Conditions for an energy difference from 2-RDM bounds: 4 electrons in 8 orbitals of Ti(NH)F₂

Ti(NH)F₂, trigonal planar at the metal. It lies in the yz plane. Bond lengths in Å: Ti–N 1.70. We keep 4 electrons in 8 localized RHF/def2-SVP orbitals, and freeze the other 44. Filled in the mean field: 1 = πy(Ti–N), 2 = πx(Ti–N). Empty: 3 = sd(Ti), 4 = dxy(Ti), 5 = πx*(Ti–N), 6 = πy*(Ti–N), 7 = outer πy(Ti–N), 8 = outer πx(Ti–N). Outer orbitals lie beyond the valence shells.

H = Σ h_pq E_pq + ½ Σ (pq|rs)(E_pq E_rs − δ_qr E_ps), where E_pq = a_p†a_q + b_p†b_q, and a and b annihilate up and down electrons. Our bounds are for this finite model, defined by these rounded integrals, with h_pq = h_qp, (pq|rs) = (qp|rs) = (rs|pq) and all others zero. Repulsion integrals under 8 were replaced by their mean field. All energies are in millihartree.
h11 = −1891, h22 = −1809, h33 = −1190, h44 = −1283, h55 = −1489, h66 = −1289, h77 = −851, h88 = −878, h16 = 161, h17 = 289, h25 = 244, h28 = 239, h58 = −175, h67 = −153
(11|11) = 553, (11|22) = 461, (11|33) = 280, (11|44) = 314, (11|55) = 420, (11|66) = 385, (11|77) = 474, (11|88) = 405, (22|22) = 479, (22|33) = 331, (22|44) = 375, (22|55) = 462, (22|66) = 407, (22|77) = 403, (22|88) = 402, (33|33) = 415, (33|44) = 469, (33|55) = 404, (33|66) = 428, (33|77) = 261, (33|88) = 272, (44|44) = 621, (44|55) = 484, (44|66) = 543, (44|77) = 288, (44|88) = 286, (55|55) = 522, (55|66) = 493, (55|77) = 375, (55|88) = 375, (66|66) = 569, (66|77) = 344, (66|88) = 319, (77|77) = 435, (77|88) = 373, (88|88) = 380
(12|12) = 20, (15|15) = 12, (16|16) = 88, (17|17) = 96, (18|18) = 9, (23|23) = 10, (24|24) = 9, (25|25) = 157, (26|26) = 10, (27|27) = 9, (28|28) = 62, (34|34) = 15, (35|35) = 10, (36|36) = 13, (38|38) = 26, (45|45) = 17, (46|46) = 20, (56|56) = 17, (58|58) = 72, (67|67) = 55, (78|78) = 16
(11|16) = −92, (11|17) = −118, (11|25) = −101, (11|28) = −83, (11|58) = 103, (11|67) = 90, (22|16) = −35, (22|17) = −86, (22|25) = −54, (22|28) = −72, (22|58) = 81, (22|67) = 48, (33|16) = 66, (33|17) = −18, (33|25) = 101, (33|28) = −16, (33|58) = −20, (33|67) = −32, (44|16) = 100, (44|17) = −23, (44|25) = 142, (44|28) = −26, (44|58) = −28, (44|67) = −51, (55|16) = 17, (55|17) = −82, (55|25) = 33, (55|28) = −77, (55|58) = 44, (55|67) = 10, (66|16) = 70, (66|17) = −60, (66|25) = 92, (66|28) = −49, (66|67) = −28, (77|16) = −77, (77|17) = −103, (77|25) = −85, (77|28) = −73, (77|58) = 89, (77|67) = 78, (88|16) = −54, (88|17) = −83, (88|25) = −81, (88|28) = −69, (88|58) = 83, (88|67) = 56
(12|15) = −11, (12|56) = 11, (12|78) = 15, (14|46) = 8, (15|26) = 9, (15|78) = −9, (16|17) = 52, (16|25) = 99, (16|28) = 31, (16|58) = −55, (16|67) = −61, (17|25) = 52, (17|28) = 59, (17|58) = −57, (17|67) = −50, (18|27) = 9, (23|38) = 8, (24|45) = 11, (25|28) = 43, (25|58) = −85, (25|67) = −71, (28|58) = −52, (28|67) = −30, (56|78) = 8, (58|67) = 51

Let Δ be the energy of the lowest doublet with 5 electrons less that of the lowest singlet with 4, which is the energy of attaching an electron within these orbitals. The difference of two lower bounds only estimates Δ. A rigorous window takes each lower bound against the other state's upper bound, so its width is the sum of the two gaps. Which conditions narrow it? The variational 2-RDM (two-electron reduced density matrix) lower bound, or bootstrap, is a semidefinite program. Its unknowns are the one- and two-body moments (expectation values), and it minimizes ⟨H⟩ under conditions that the true state meets. The moments that it finds, the minimizer, need not be those of any state. They can be taken real, and averaged over spin rotations and the changes of orbitals' signs that leave H unchanged. For an open shell, averaging over rotations makes the program smaller but the bound weaker. We start with the sum rules ⟨N⟩ = 4, ⟨E_pq N⟩ = 4⟨E_pq⟩ and ⟨S²⟩ = 0 for the singlet, or ⟨N⟩ = 5, ⟨E_pq N⟩ = 5⟨E_pq⟩ and ⟨S²⟩ = ¾ for the doublet, and with ⟨O†O⟩ ≥ 0 for every O that removes two electrons (the P condition), adds two (Q) or moves one (G). At each step we try further conditions, going on to larger ones, up to a limit, if none gains much. We shortlist them by their results, and from that list keep for both states the cheapest that narrows the window at least half as much as the best. Where a cost differs between the states we give the larger.

For orbital 1, say, α1 = a1†a1, β1 = b1†b1, α1′ = 1 − α1, n1 = E11, m1 = 2 − n1, q1 = n1 − 1, S1 is its spin, and z1, s1 and d1 project on zero, single and double occupation. Numbers are computed in floating point unless they are called proved. Proved bounds are rounded outwards. Unproved energies and gains can be off by 1 in their last digit, as we round them so that they add up. Working uses the printed numbers, an expectation value given without working uses the unrounded moments, and a 0 may be a small number rounded.

The upper bounds come from trial states. Their main configurations are given as the number of electrons in each orbital, with their weights rounded down.
With 4 electrons, the lowest singlet eigenvector is at −4664.135, with 22000000 88.6%, 20002000 4.4%, 11001100 3.4%, 12000100 0.94%, 02000200 0.72%, 21000001 0.28%.
With 5 electrons, the lowest doublet eigenvector is at −4650.877, with 22100000 89.6%, 21101000 5.3%, 11101100 1.4%, 20102000 0.75%, 10102100 0.53%, 02100200 0.36%.
They put Δ at 13.258.

Step 1. P, Q and G leave gaps of 4.250 and 5.919. So the difference of the two lower bounds has an error of −1.669, and the window on Δ has width 10.169.

We look at the singlet. We show a few of the moments, rounded, in units of 10⁻⁴. We mostly pick ones that differ a lot from the trial state's, or that a test below depends on.
moment | meaning | trial state | minimizer
m1 | holes in πy(Ti–N) | 772 | 875
S1·S2 | spin correlation of πy(Ti–N) and πx(Ti–N) | −61 | −119
S1·S5 | spin correlation of πy(Ti–N) and πx*(Ti–N) | 46 | 80
S2·S6 | spin correlation of πx(Ti–N) and πy*(Ti–N) | 46 | 76
S5·S6 | spin correlation of πx*(Ti–N) and πy*(Ti–N) | −56 | −99
E52 | an electron from πx(Ti–N) to πx*(Ti–N) | −2 | −4
E51E62 | electrons from πy(Ti–N) to πx*(Ti–N) and from πx(Ti–N) to πy*(Ti–N) | 1153 | 916
Against the trial state, the minimizer changes the terms of H that move no electrons by +8.76. Among the others, it saves most on moving two electrons from πy(Ti–N) and πx(Ti–N) to πx*(Ti–N) and πy*(Ti–N) (−4.24), then an electron from πx(Ti–N) to πx*(Ti–N) (−2.45), then a pair from πx(Ti–N) to πx*(Ti–N) (−2.44).

We look at the doublet.
moment | meaning | trial state | minimizer
z1 | πy(Ti–N) empty | 104 | 127
q3n6 | excess electrons in sd(Ti) times electrons in πy*(Ti–N) | 0 | −117
S1·S3 | spin correlation of πy(Ti–N) and sd(Ti) | −3 | −238
S2·S3 | spin correlation of πx(Ti–N) and sd(Ti) | −13 | 79
E52² | a pair from πx(Ti–N) to πx*(Ti–N) | −1666 | −1925
Against the trial state, the minimizer changes the terms of H that move no electrons by +7.04. Among the others, it saves most on moving a pair from πx(Ti–N) to πx*(Ti–N) (−4.08), then two electrons from πy(Ti–N) and πx(Ti–N) to πx*(Ti–N) and πy*(Ti–N) (−2.96), then a pair from πy(Ti–N) to outer πy(Ti–N) (−2.22).

To find the numbered tests, we scan thousands of simple inequalities at the minimizer, and pick a few that it breaks, favouring short ones with a large estimated gain.

(1) W = 3 S1·S6 + 2 S1·S3 vanishes unless πy(Ti–N) has an unpaired electron. If only orbital 6 has one too, W ≥ −9/4, and if only 3 has, W ≥ −3/2. If both have, W is 5/4 in the quartet and −5/4 ± ½√7 in the doublets. So, rounding down, W ≥ −(21/8) s1.
⟨(21/8) s1 + 3 S1·S6 + 2 S1·S3⟩ = (21/8)(279) + 3(−171) + 2(−238) ≈ −257, which is impossible. The trial state gives 248.

(2) An odd number of electrons in πy(Ti–N), sd(Ti), πy*(Ti–N) and outer πy(Ti–N) leaves a net spin. With Y = m1 − q3 − n6 − n7 and T = S1 + S3 + S6 + S7, Y + 2Tz is odd, so its square is at least 1, and averaging over rotations gives 3Y² + 4T² ≥ 3.
⟨Y²⟩ = ⟨1 + m1 + n6 + n7 + 2 z1 − s3 + 2 d6 + 2 d7 − 2 m1q3 − 2 m1n6 − 2 m1n7 + 2 q3n6 + 2 q3n7 + 2 n6n7⟩ = 10000 + 532 + 413 + 156 + 2(127) − 9866 + 2(78) + 2(37) − 2(−137) − 2(590) − 2(252) + 2(−117) + 2(−97) + 2(74) = 29
⟨T²⟩ = ⟨¾ s1 + ¾ s3 + ¾ s6 + ¾ s7 + 2 S1·S3 + 2 S1·S6 + 2 S1·S7 + 2 S3·S6 + 2 S3·S7 + 2 S6·S7⟩ = ¾(279) + ¾(9866) + ¾(257) + ¾(82) + 2(−238) + 2(−171) + 2(−45) + 2(73) + 2(9) + 2(−5) = 7109
⟨3Y² + 4T² − 3⟩ = 3(29) + 4(7109) − 30000 = −1477, which is impossible. The trial state gives 60.

Erdahl's T1 condition is ⟨O†O + OO†⟩ ≥ 0 for any sum O of products of three annihilators. The three-body terms cancel. T2 is like T1, but for products of a creator followed by two annihilators. Braces limit O to some orbitals. Three sets in braces give the orbitals for each of O's three factors. Doublet or quartet limits O to that spin. We can ask that a few orbitals have a positive reduced density matrix, with only the electron numbers and spins that the other orbitals can complete. Its higher moments are new unknowns, shared with any other condition on those orbitals.
A condition's cost is its number of Lagrange multipliers: one for an equation or inequality, and r(r + 1)/2 for each spin block with r rows, which makes 6304 for P, Q and G. Its gain is the rise in the bound when we add it and solve again.
To search for good orbitals for a type of condition, we estimate the gains of many choices for one state, solve with up to three of the most promising, and list the best for that state. Other candidates may just take the orbitals of a numbered test. In all we solve with 18 conditions, and list 11. From a long list like this one we also drop some at random, but never the best of all for that state.
condition | cost | singlet's gain | doublet's gain | error | width
(2) alone | 1 | 0.000 | 0.252 | −1.417 | 9.917
density matrix of {1,6,7} | 104 | 0.034 | 0.200 | −1.503 | 9.935
density matrix of {1,3,6} | 104 | 0.001 | 0.246 | −1.424 | 9.922
density matrix of {2,3,5} | 104 | 0.002 | 0.380 | −1.291 | 9.787
density matrices of {1,3,6} and {2,3,5} | 208 | 0.002 | 0.471 | −1.200 | 9.696
T1 on {2,3,5,8} | 220 | 0.004 | 0.639 | −1.034 | 9.526
quartet T2 on {1,3,6,7} | 300 | 0.018 | 0.386 | −1.301 | 9.765
(1) for every choice of orbitals | 336 | 0.001 | 0.140 | −1.530 | 10.028
T1 on {1,2,3,5,8} | 875 | 0.011 | 0.696 | −0.984 | 9.462
density matrices of {2,3,5,6} and {2,3,5,8} | 1694 | 0.106 | 1.758 | −0.017 | 8.305
quartet T2 on {2,3,5,6,7,8}†{1,5,6,7}{2,5,6,7} | 1830 | 0.519 | 1.134 | −1.054 | 8.516
We keep the density matrices of {2,3,5,6} and {2,3,5,8}, and the gaps become 4.144 and 4.161.

Step 2. The doublet has the larger gap.
moment | meaning | trial state | minimizer
q3 | excess electrons in sd(Ti) | 0 | −121
s3 | sd(Ti) singly occupied | 10000 | 9875
m1n6 | holes in πy(Ti–N) times electrons in πy*(Ti–N) | 498 | 590
q3n6 | excess electrons in sd(Ti) times electrons in πy*(Ti–N) | 0 | −130
E51E62 | electrons from πy(Ti–N) to πx*(Ti–N) and from πx(Ti–N) to πy*(Ti–N) | 1009 | 837

The negative eigenvalues of the whole T1 matrix, over spin orbitals, add up to −541 in those units, with most weight on products of the orbitals 127 (19%), 128 (15%), 126 (13%) and 116 (6%). Those of T2 add up to −2986, led by 7†16 (4%), 6†17 (4%), 6†27 (3%) and 5†17 (3%).

(3) This tests the amplitude for moving an electron from πx(Ti–N) to πx*(Ti–N) with the T1 operators u = a1a2a6, v = a1a2a7 and w = a1a5a7, writing (u,v) for ⟨u†v + vu†⟩.
(u,u) = ⟨α1α2α6 + α1′α2′α6′⟩ = ⟨½ n6 + ¼ m1m2 − ¼ m1n6 − ¼ m2n6 + ⅓ S1·S2 + ⅓ S1·S6 + ⅓ S2·S6⟩ = ½(411) + ¼(398) − ¼(590) − ¼(368) + ⅓(−52) + ⅓(−167) + ⅓(30) = 2.5
(v,v) = ⟨α1α2α7 + α1′α2′α7′⟩ = ⟨½ n7 + ¼ m1m2 − ¼ m1n7 − ¼ m2n7 + ⅓ S1·S2 + ⅓ S1·S7 + ⅓ S2·S7⟩ = ½(154) + ¼(398) − ¼(250) − ¼(111) + ⅓(−52) + ⅓(−44) + ⅓(13) ≈ 59
(w,w) = ⟨α1α5α7 + α1′α5′α7′⟩ = ⟨½ m1 − ¼ m1n5 − ¼ m1n7 + ¼ n5n7 + ⅓ S1·S5 + ⅓ S1·S7 + ⅓ S5·S7⟩ = ½(509) − ¼(378) − ¼(250) + ¼(85) + ⅓(30) + ⅓(−44) + ⅓(2) ≈ 115
(u,v) = ⟨a7†a6 − a7†a6α1′ − a7†a6α2′⟩ = ⟨½ E76 − ⅙ E76m1 − ⅙ E76m2 − ⅙ E71E16 − ⅙ E72E26⟩ = ½(137) − ⅙(211) − ⅙(72) − ⅙(203) − ⅙(19) ≈ −15.7
(u,w) = ⟨a5†a7†a6a2⟩ = ⟨⅙ E52E76 − ⅙ E72E56⟩ = ⅙(54) − ⅙(−24) = 13
(v,w) = ⟨−a5†a2α1′ + a5†a2α7⟩ = ⟨−⅙ E52m1 + ⅙ E52n7 − ⅙ E51E12 − ⅙ E72E57⟩ = −⅙(−244) + ⅙(−18) − ⅙(−155) − ⅙(8) ≈ 62
For O = 5u + 3v − 2w, (O,O) = 25(2.5) + 9(59) + 4(115) + 30(−15.7) − 20(13) − 12(62) = −421.5, which is impossible. The trial state gives 192.

(4) An odd number of electrons in πy(Ti–N), sd(Ti), πy*(Ti–N) and outer πy(Ti–N) leaves a net spin. With Y = m1 − q3 − n6 − n7 and T = S1 − S3 + S6 + S7, Y + 2Tz is odd, so 3Y² + 4T² ≥ 3.
⟨Y²⟩ = ⟨1 + m1 + n6 + n7 + 2 z1 − s3 + 2 d6 + 2 d7 − 2 m1q3 − 2 m1n6 − 2 m1n7 + 2 q3n6 + 2 q3n7 + 2 n6n7⟩ = 10000 + 509 + 411 + 154 + 2(125) − 9875 + 2(78) + 2(38) − 2(−162) − 2(590) − 2(250) + 2(−130) + 2(−95) + 2(92) = 59
⟨T²⟩ = ⟨¾ s1 + ¾ s3 + ¾ s6 + ¾ s7 − 2 S1·S3 + 2 S1·S6 + 2 S1·S7 − 2 S3·S6 − 2 S3·S7 + 2 S6·S7⟩ = ¾(259) + ¾(9875) + ¾(254) + ¾(78) − 2(−27) + 2(−167) + 2(−44) − 2(48) − 2(5) + 2(−2) = 7371.5
⟨3Y² + 4T² − 3⟩ = 3(59) + 4(7371.5) − 30000 = −337, which is impossible. The trial state gives 63. Mixing in 337/400 ≈ 84% of the trial state would repair it, so alone it can close at most that much of the gap.

T2′ extends T2 by letting each of its two squares add its own single annihilators, on any of the same orbitals, to O.
We solve with 14 conditions, and list 9.
condition | cost | singlet's gain | doublet's gain | error | width
(4) alone | 1 | 0.000 | 0.064 | +0.047 | 8.241
(3) with any coefficients | 6 | 0.000 | 0.204 | +0.187 | 8.101
T2′ on {1,6,7} | 606 | 0.009 | 0.283 | +0.257 | 8.013
density matrix of {1,2,6,7} | 847 | 0.357 | 0.831 | +0.457 | 7.117
T2′ on {1,6,7}†{2,8}{1,6,7} | 1252 | 0.098 | 0.349 | +0.234 | 7.858
quartet T2 on {1,2,6,7,8} | 1275 | 0.303 | 0.596 | +0.276 | 7.406
quartet T2 on {1,2,5,6,7} | 1275 | 0.415 | 0.797 | +0.365 | 7.093
T1 on {1,2,5,6,7,8} | 2695 | 0.360 | 1.706 | +1.329 | 6.239
T2′ on {1,2,5,6,7,8}†{2,7}{1,6,7} | 3546 | 0.145 | 0.891 | +0.729 | 7.269
We keep the density matrix of {1,2,6,7}, and the gaps become 3.787 and 3.330. The window is narrower, but the two errors cancel less well than before.

Step 3. The singlet has the larger gap.
moment | meaning | trial state | minimizer
m1 | holes in πy(Ti–N) | 772 | 863
m2 | holes in πx(Ti–N) | 1426 | 1518
n6 | electrons in πy*(Ti–N) | 671 | 748
E52² | a pair from πx(Ti–N) to πx*(Ti–N) | −3912 | −4062
E61E52 | electrons from πy(Ti–N) to πy*(Ti–N) and from πx(Ti–N) to πx*(Ti–N) | −3395 | −3564

We solve with 8 conditions, and list 4.
condition | cost | singlet's gain | doublet's gain | error | width
density matrices of {1,2,4}, {1,3,4}, {1,4,6} and {1,4,7} | 416 | 0.001 | 0.008 | +0.464 | 7.108
T1 on {1,2,5,6,7,8} | 2695 | 0.204 | 1.221 | +1.474 | 5.692
T2′ on {1,2,5,6} | 2928 | 0.287 | 0.000 | +0.170 | 6.830
quartet T2 on {1,2,5,6,7,8} | 4095 | 1.024 | 1.037 | +0.470 | 5.056
We keep T1 on {1,2,5,6,7,8}, and the gaps become 3.583 and 2.109. The window is narrower, but the two errors cancel less well than before.

Step 4. The singlet has the larger gap.
moment | meaning | trial state | minimizer
m1 | holes in πy(Ti–N) | 772 | 863
m2 | holes in πx(Ti–N) | 1426 | 1506
n6 | electrons in πy*(Ti–N) | 671 | 747
E52 | an electron from πx(Ti–N) to πx*(Ti–N) | −2 | −1
E61E52 | electrons from πy(Ti–N) to πy*(Ti–N) and from πx(Ti–N) to πx*(Ti–N) | −3395 | −3578

We solve with 12 conditions, and list 7.
condition | cost | singlet's gain | doublet's gain | error | width
density matrices of {1,3,4}, {1,4,6}, {1,4,7} and {1,4,8} | 416 | 0.005 | 0.009 | +1.478 | 5.678
density matrix of {1,2,5,6} | 847 | 0.440 | 0.070 | +1.104 | 5.182
T2′ on {1,2,5,6} | 2928 | 0.229 | 0.000 | +1.245 | 5.463
quartet T2 on {1,2,5,6,7,8} | 4095 | 0.830 | 0.256 | +0.900 | 4.606
T2′ on {2,5,6,7,8}†{2,5}{1,2,5,6,8} | 4908 | 1.364 | 0.275 | +0.385 | 4.053
T1 on {1,2,3,5,6,7,8} | 6958 | 0.016 | 0.012 | +1.470 | 5.664
quartet T2 on {1,2,4,5,6,7,8} | 10878 | 0.832 | 0.265 | +0.907 | 4.595
We keep quartet T2 on {1,2,5,6,7,8}, and the gaps become 2.753 and 1.853.

Step 5. The singlet has the larger gap.
moment | meaning | trial state | minimizer
m1 | holes in πy(Ti–N) | 772 | 855
n6 | electrons in πy*(Ti–N) | 671 | 742
S5·S6 | spin correlation of πx*(Ti–N) and πy*(Ti–N) | −56 | −75
E52 | an electron from πx(Ti–N) to πx*(Ti–N) | −2 | −20
E61E52 | electrons from πy(Ti–N) to πy*(Ti–N) and from πx(Ti–N) to πx*(Ti–N) | −3395 | −3550

We solve with 7 conditions, and list 5.
condition | cost | singlet's gain | doublet's gain | error | width
density matrices of {1,2,3}, {1,2,4}, {1,2,5} and {1,2,8} | 416 | 0.000 | 0.002 | +0.902 | 4.604
density matrix of {1,2,5,6} | 847 | 0.258 | 0.023 | +0.665 | 4.325
T1 on {1,2,4,5,6,7,8} | 6958 | 0.001 | 0.037 | +0.936 | 4.568
T2′ on {1,2,5,6,7} | 10455 | 0.830 | 0.058 | +0.128 | 3.718
quartet T2 on {1,2,3,5,6,7,8} | 10878 | 0.006 | 0.032 | +0.926 | 4.568
We keep T2′ on {1,2,5,6,7}, and the gaps become 1.923 and 1.795.

In one more step we find no promising test that differs much from the earlier ones. We solve with 8 conditions, but the one that we would keep narrows the window by under 1%. We stop without it.

For comparison, P, Q and G would leave 3.779 and 2.887 with all of T1 at a cost of 15792, or 0.131 and 0.215 with all of T2′ at a cost of 164856.

For the member of the multiplet with Sz = S, which S₊ annihilates, instead of the average over rotations, P, Q and G alone would cost 18200 and leave an energy gap of 3.556 for the doublet.

For the conditions that we kept, the Lagrange multipliers write H as a constant plus terms with nonnegative expectation values (a sum-of-squares certificate, too long to print). Rounding them and the trial states, checking in exact arithmetic and rounding the result outwards proves −4666.059 ≤ E(singlet) ≤ −4664.134 and −4652.672 ≤ E(doublet) ≤ −4650.876.
So 11.462 ≤ Δ ≤ 15.183.